Two-sided bounds on the four lowest S levels of charges −2/3, −1, +2 with masses 6, 1, ∞

Particles 1, 2 and 3 have charges −2/3, −1, +2 and masses 6, 1, ∞, and move in continuous space. With ħ = 1,
H = p₁²/12 + p₂²/2 − 4/(3r₁) − 2/r₂ + 2/(3r₁₂),
where r₁ and r₂ are measured from particle 3.
The S sector has L = 0 and even parity. Its continuum starts at E∞ = −16/3, the 1s energy of the pair (1, 3). Enclose its lowest levels E₁ ≤ E₂ ≤ E₃ ≤ E₄, relative to the binding energies Bₖ = E∞ − Eₖ.

Bounds and the final ranges are rounded outwards (lower ends down, upper ends up). Gaps, shortfalls and percentages in the text come from the printed numbers, unless stated otherwise.

Dropping the repulsion. Removing the positive term 2/(3r₁₂) lowers every level and leaves the hydrogenic energies −16/(3n₁²) − 2/n₂², of which those with both particles above 1s lie in the continuum. So E₁ ≥ −7.3334 (1s1s), E₂ ≥ −5.8334 (1s2s), E₃ ≥ −5.5556 (1s3s), E₄ ≥ −5.4584 (1s4s) and E₅ ≥ −5.4134 (1s5s). Particle 1's orbital is named first. The radial functions begin 1s ∝ exp(−8r₁), 1s ∝ exp(−2r₂), 2s ∝ (1 − r₂) exp(−r₂), 3s ∝ (1 − (4/3)r₂ + (8/27)r₂²) exp(−(2/3)r₂) and 4s ∝ (1 − 1.5r₂ + 0.5r₂² − (1/24)r₂³) exp(−0.5r₂).

Bazley's projection. Part of the repulsion can be put back: summed over the lowest j of these states, Cauchy–Schwarz gives 1/r₁₂ ≥ Σ |m⟩(D⁻¹)ₘₙ⟨n| with Dₘₙ = ⟨m|r₁₂|n⟩. For 1s1s, 1s2s, 1s3s and 1s4s,
D ≈ [0.780, −0.273, −0.119, −0.0718; −0.273, 3.01, −0.923, −0.392; −0.119, −0.923, 6.75, −1.90; −0.0718, −0.392, −1.90, 12.0],
(2/3)D⁻¹ ≈ [0.893, 0.0926, 0.0322, 0.0135; 0.0926, 0.244, 0.0391, 0.0147; 0.0322, 0.0391, 0.110, 0.0189; 0.0135, 0.0147, 0.0189, 0.0591],
whose diagonal keeps 72%, 76%, 76% and 72% of their mean repulsions 1.24, 0.322, 0.145 and 0.0819. Adding such a matrix, unrounded, to the j energies and diagonalizing gives the bounds below, for some of the j tried. States left out keep their energies, and are named in brackets where they set a bound.
j | up to | E₁ ≥ | E₂ ≥ | E₃ ≥ | E₄ ≥ | E₅ ≥
1 | 1s1s | −6.4781 | −5.8334 (1s2s) | −5.5556 (1s3s) | −5.4584 (1s4s) | −5.4134 (1s5s)
2 | 1s2s | −6.4575 | −5.5969 | −5.5556 (1s3s) | −5.4584 (1s4s) | −5.4134 (1s5s)
3 | 1s3s | −6.4524 | −5.5934 | −5.4584 (1s4s) | −5.4414 | −5.4134 (1s5s)
4 | 1s4s | −6.4503 | −5.5921 | −5.4441 | −5.4134 (1s5s) | −5.3889 (1s6s)
5 | 1s5s | −6.4493 | −5.5915 | −5.4439 | −5.3940 | −5.3889 (1s6s)
6 | 1s6s | −6.4487 | −5.5911 | −5.4438 | −5.3940 | −5.3742 (1s7s)
7 | 1s7s | −6.4483 | −5.5909 | −5.4437 | −5.3940 | −5.3715
16 | 1s16s | −6.4474 | −5.5905 | −5.4434 | −5.3939 | −5.3715

Temple and Lehmann. Take the bound on E₅ as ρ = −5.3715. No level lies between E₄ and ρ, so (H − E₄)(H + 5.3715) ≥ 0. Any ψ with ⟨H⟩ < −5.3715 and variance σ² then gives E₄ ≥ ⟨H⟩ − σ²/(−5.3715 − ⟨H⟩). Temple's bound uses the fourth Rayleigh–Ritz function, and Lehmann's the function that maximizes the right-hand side, among
ψ = P(Ω) exp(−8r₁ − 0.33r₂) + P(Ω − 2) exp(−8r₁ − 1.6r₂) + P(Ω − 1) exp(−9.2r₁ − 9.2r₂),
where each P(n) is any polynomial of degree n in r₁, r₂, r₁₂ (absent for n < 0). For φ = exp(−8r₁ − 0.33r₂), with θᵢ the angle at particle i,
Hφ/φ ≈ −5.3878 − 1.67/r₂ + 2/(3r₁₂),
[H, r₁₂]φ/φ ≈ −7/(6r₁₂) + (4/3) cos θ₁ + 0.33 cos θ₂,
so a factor 1 + (4/7)r₁₂ cancels φ's pole at r₁₂ = 0. The table gives the Ritz upper bound, that function's variance, the two lower bounds, and the gap from Lehmann to Ritz.
Ω | terms | Ritz | σ² | Temple | Lehmann | gap/B₄ | seconds
1 | 5 | 1.399 | 101 | – | – | – | 0.01
2 | 15 | −5.281 | 3.18 | – | – | – | 0.02
3 | 34 | −5.3895 | 9.48e-4 | −5.443 | −5.3978 | 0.15 | 0.05
4 | 65 | −5.38955 | 8.28e-5 | −5.3942 | −5.39043 | 0.016 | 0.2
5 | 111 | −5.38955 | 8.20e-6 | −5.39001 | −5.38966 | 0.0020 | 0.5
6 | 175 | −5.3895516 | 8.83e-7 | −5.389601 | −5.389567 | 2.7e-4 | 2
7 | 260 | −5.3895516 | 1.23e-7 | −5.3895585 | −5.3895546 | 5.3e-5 | 3
Up to Ω = 2 the Ritz value exceeds −5.3715, so no lower bound is given. Interval arithmetic certifies −5.3895546 ≤ E₄ ≤ −5.3895516, and the upper bound gives the scale B₄ ≈ 0.05622.

A certificate of 11 terms:
ψ = (1 − 0.8r₂ − 0.048r₁₂ + 0.17r₂² + 0.013r₂r₁₂ − 0.01r₂³ − 0.00037r₂r₁₂²) exp(−8r₁ − 0.33r₂) + (−0.43 − 0.65r₂ + 0.28r₁₂) exp(−8r₁ − 1.6r₂) + (0.18r₁r₁₂) exp(−9.2r₁ − 9.2r₂)
has ⟨H⟩ ≈ −5.3901 and σ² ≈ 2.49e-4. Subtracting 2.49e-4/0.0186 gives E₄ ≥ −5.404, which is 0.26 B₄ short of the upper bound. Refitting without each term in turn, with unrounded coefficients, multiplies the shortfall by 2.3, 2.7, 1.2, 3.1, 1.2, 3.6, 1.1, 1.2, 1.8, 1.7, 1.0. With so few terms the bound is still weaker than Bazley's −5.3939.

What mattered for E₄. With the space at Ω = 5 restricted in one way at a time, the unrounded bounds lie this far from the unrounded Ritz value at Ω = 7, in units of B₄:
restriction | terms | Ritz above | Lehmann below
full space | 111 | 6.6e-7 | 0.0019
without exp(−8r₁ − 1.6r₂) | 91 | 9.6e-5 | 0.038
without exp(−9.2r₁ − 9.2r₂) | 76 | 1.0e-5 | 0.020
no r₁₂ in P | 46 | 0.0013 | 0.084
even powers of r₁₂ in P | 69 | 1.4e-4 | 0.082
P linear in r₁₂ | 77 | 1.2e-5 | 0.038
P quadratic in r₁₂ | 96 | 8.9e-7 | 0.0036
exact cusps for each exponential | 68 | 1.4e-4 | 0.041

Level 3. The lower bound on E₄, rounded down, now serves as ρ = −5.3896, with
ψ = P(Ω) exp(−8r₁ − 0.58r₂) + P(Ω − 2) exp(−8r₁ − 2.2r₂) + P(Ω − 1) exp(−9.2r₁ − 9.2r₂). Its first term has Hφ/φ ≈ −5.5015 − 1.42/r₂ + 2/(3r₁₂).
Ω | terms | Ritz | σ² | Temple | Lehmann | gap/B₃ | seconds
1 | 5 | −0.02 | 16.1 | – | – | – | 0.01
2 | 15 | −5.4203 | 0.122 | −9.4 | −5.57 | 1.5 | 0.02
3 | 34 | −5.4330 | 0.00957 | −5.66 | −5.4405 | 0.075 | 0.04
4 | 65 | −5.43365 | 5.64e-4 | −5.447 | −5.43417 | 0.0052 | 0.1
5 | 111 | −5.433676 | 2.33e-5 | −5.43421 | −5.433732 | 5.6e-4 | 0.3
6 | 175 | −5.4336766 | 1.36e-6 | −5.433708 | −5.4336861 | 9.5e-5 | 1
7 | 260 | −5.43367666 | 2.134e-7 | −5.4336816 | −5.4336792 | 2.5e-5 | 3
Up to Ω = 1 the Ritz value exceeds −5.3896, so no lower bound is given. So −5.4336792 ≤ E₃ ≤ −5.43367666, and the upper bound gives the scale B₃ ≈ 0.1003.

A certificate of 10 terms:
ψ = (1 − 0.363r₁₂ − 1.18r₂² + 0.0778r₂r₁₂ + 0.224r₂³) exp(−8r₁ − 0.58r₂) + (4.36 + 3.22r₁₂) exp(−8r₁ − 2.2r₂) + (0.0623 + 2.82r₁² − 2.62r₁₂²) exp(−9.2r₁ − 9.2r₂)
has ⟨H⟩ ≈ −5.4329 and σ² ≈ 5.76e-4. Subtracting 5.76e-4/0.0433 gives E₃ ≥ −5.447, which is 0.13 B₃ short of the upper bound. Refitted without each term in turn, the shortfall grows by factors of 4.2, 1.4, 8.6, 1.2, 10, 5.4, 4.2, 1.0, 1.2, 1.2. With so few terms the bound is still weaker than Bazley's −5.4434.

Where the slack in E₃ is. By quadrature, each range of the larger distance holds these shares of the Ritz function's probability and variance:
max(r₁, r₂) | probability at Ω = 5 | σ² at Ω = 2 | σ² at Ω = 5
below 0.06 | < 0.1% | 18.7% | 15.4%
0.06 to 0.8 | 1.1% | 77.1% | 76.9%
0.8 to 10 | 48.3% | 3.9% | 7.4%
10 to 20 | 50.1% | 0.3% | 0.2%
above 20 | 0.5% | < 0.1% | 0.1%

Level 2. The lower bound on E₃, rounded down, now serves as ρ = −5.434, with
ψ = P(Ω) exp(−8r₁ − 1.1r₂) + P(Ω − 1) exp(−9.2r₁ − 9.2r₂). Its first term has Hφ/φ ≈ −5.9383 − 0.9/r₂ + 2/(3r₁₂).
Ω | terms | Ritz | σ² | Temple | Lehmann | gap/B₂ | seconds
1 | 5 | −5.40 | 1.49 | – | – | – | 0.01
2 | 14 | −5.542 | 0.263 | −8.0 | −5.69 | 0.65 | 0.01
3 | 30 | −5.558 | 0.0590 | −6.04 | −5.570 | 0.053 | 0.03
4 | 55 | −5.5606 | 0.00806 | −5.625 | −5.5619 | 0.0057 | 0.09
5 | 91 | −5.56091 | 0.00106 | −5.5693 | −5.56105 | 6.2e-4 | 0.3
6 | 140 | −5.560933 | 1.07e-4 | −5.56178 | −5.560953 | 8.8e-5 | 1
7 | 204 | −5.5609355 | 9.26e-6 | −5.561009 | −5.5609391 | 1.6e-5 | 2
8 | 285 | −5.5609357 | 1.043e-6 | −5.5609440 | −5.5609369 | 5.3e-6 | 3
Up to Ω = 1 the Ritz value exceeds −5.434, so no lower bound is given. At Ω = 2, by the unrounded values, Lehmann gives up about 0.0053 in ⟨H⟩ to cut σ² from 0.263 to 0.0154. So −5.5609369 ≤ E₂ ≤ −5.5609357, and the upper bound gives the scale B₂ ≈ 0.2276.

A certificate of 9 terms:
ψ = (1 − 0.69r₂ + 0.36r₁₂ − 0.15r₁₂² − 0.11r₂³ + 0.017r₁₂³) exp(−8r₁ − 1.1r₂) + (0.28r₁₂ − 1.5r₂² + 0.76r₂r₁₂) exp(−9.2r₁ − 9.2r₂)
has ⟨H⟩ ≈ −5.5545 and σ² ≈ 0.00417. Subtracting 0.00417/0.1205 gives E₂ ≥ −5.590, which is 0.13 B₂ short of the upper bound. Refitted without each term in turn, the shortfall grows by factors of 9.8, 5.9, 3.5, 2.0, 26, 1.3, 1.8, 1.2, 1.1.

Uncertified moments of three trial functions for E₂, where a cusp is the mean logarithmic slope of ψ at contact:
function | Ritz, Ω = 2 | Lehmann, Ω = 2 | Ritz, Ω = 8
⟨r₁⟩ | 0.1880 | 0.1879 | 0.1877
⟨r₂⟩ | 3.562 | 3.394 | 4.394
⟨r₁₂⟩ | 3.570 | 3.403 | 4.400
⟨1/r₁₂⟩ | 0.4107 | 0.4446 | 0.3334
cusp in r₁ (Kato's value: −8) | −7.988 | −7.997 | −8.000
cusp in r₂ (Kato's value: −2) | 0.1804 | −2.002 | −1.994
cusp in r₁₂ (Kato's value: 4/7) | 0.557 | 0.480 | 0.570

Level 1. The lower bound on E₂, rounded down, now serves as ρ = −5.561, with
ψ = P(Ω) exp(−8r₁ − 2.7r₂) + P(Ω − 1) exp(−9.5r₁ − 2r₂) + P(Ω − 1) exp(−14r₁ − 14r₂). Its first term has Hφ/φ ≈ −8.9783 + 0.7/r₂ + 2/(3r₁₂).
Ω | terms | Ritz | σ² | Temple | Lehmann | gap/B₁ | seconds
0 | 1 | −5.48 | 8.44 | – | – | – | 0.01
1 | 6 | −6.19 | 2.68 | −10.5 | −6.68 | 0.52 | 0.01
2 | 18 | −6.261 | 0.358 | −6.78 | −6.287 | 0.028 | 0.02
3 | 40 | −6.2668 | 0.0244 | −6.302 | −6.2686 | 0.0019 | 0.05
4 | 75 | −6.26718 | 0.00182 | −6.2698 | −6.26735 | 1.8e-4 | 0.2
5 | 126 | −6.267204 | 6.59e-5 | −6.267298 | −6.267222 | 1.9e-5 | 0.5
6 | 196 | −6.2672052 | 1.06e-5 | −6.267221 | −6.2672078 | 2.8e-6 | 1
7 | 288 | −6.26720527 | 8.18e-7 | −6.2672065 | −6.26720567 | 4.3e-7 | 4
Up to Ω = 0 the Ritz value exceeds −5.561, so no lower bound is given. At Ω = 1, by the unrounded values, Lehmann gives up about 0.055 in ⟨H⟩ to cut σ² from 2.68 to 0.309. So −6.26720567 ≤ E₁ ≤ −6.26720527, and the upper bound gives the scale B₁ ≈ 0.9339.

A certificate of 8 terms:
ψ = (1 + 0.68r₂ − 1.2r₁ − 0.72r₁r₂) exp(−8r₁ − 2.7r₂) + (−1.4 − 0.87r₁ − 0.14r₁₂ − 0.55r₁r₁₂) exp(−9.5r₁ − 2r₂)
has ⟨H⟩ ≈ −6.2563 and σ² ≈ 0.0456. Subtracting 0.0456/0.6953 gives E₁ ≥ −6.322, which is 0.059 B₁ short of the upper bound. Refitted without each term in turn, the shortfall grows by factors of 2.6, 2.3, 3.6, 2.2, 4.7, 2.2, 3.4, 5.5.

Lehmann's bound on E₁ at Ω = 5, with other proved values of ρ, each rounded down, and its shortfall from the upper bound −6.26720527:
level that ρ bounds, and how | ρ | E₁ ≥ | shortfall/B₁
E₂, no repulsion | −5.834 | −6.267237 | 3.4e-5
E₂, Bazley, j = 16 | −5.591 | −6.267223 | 1.9e-5
E₂, as above | −5.561 | −6.267222 | 1.8e-5

Bazley's slack. At j = 16, with an eigenvector of about 0.993 1s1s − 0.11 1s2s − 0.031 1s3s − 0.015 1s4s + …, the bound E₁ ≥ −6.4474 falls short of the best upper bound by 0.19 B₁. By the unrounded bounds, adding the single state 2s2s recovers 0.0062% of the shortfall, 2p2p 0.31%, 2p3p 0.035% and 3p2p 0.048%. Adding 2s3s or 3s2s recovers under 0.001%. These gains needn't add, and these states together recover 0.49%.

What follows. Far out, particle 2 feels −4/(3r), so B = 8/(9ν²) defines an effective quantum number ν. The last 3 columns show how far each lower bound falls short of the best upper one, divided by that level's scale.
k | Bₖ | ν | no repulsion | Bazley | Lehmann
1 | 0.93387193 to 0.93387234 | 0.975 to 0.976 | 1.1 | 0.19 | 4.3e-7
2 | 0.2276023 to 0.2276036 | 1.976 to 1.977 | 1.2 | 0.13 | 5.3e-6
3 | 0.10034332 to 0.10034587 | 2.976 to 2.977 | 1.2 | 0.097 | 2.5e-5
4 | 0.0562182 to 0.0562213 | 3.976 to 3.977 | 1.2 | 0.077 | 5.3e-5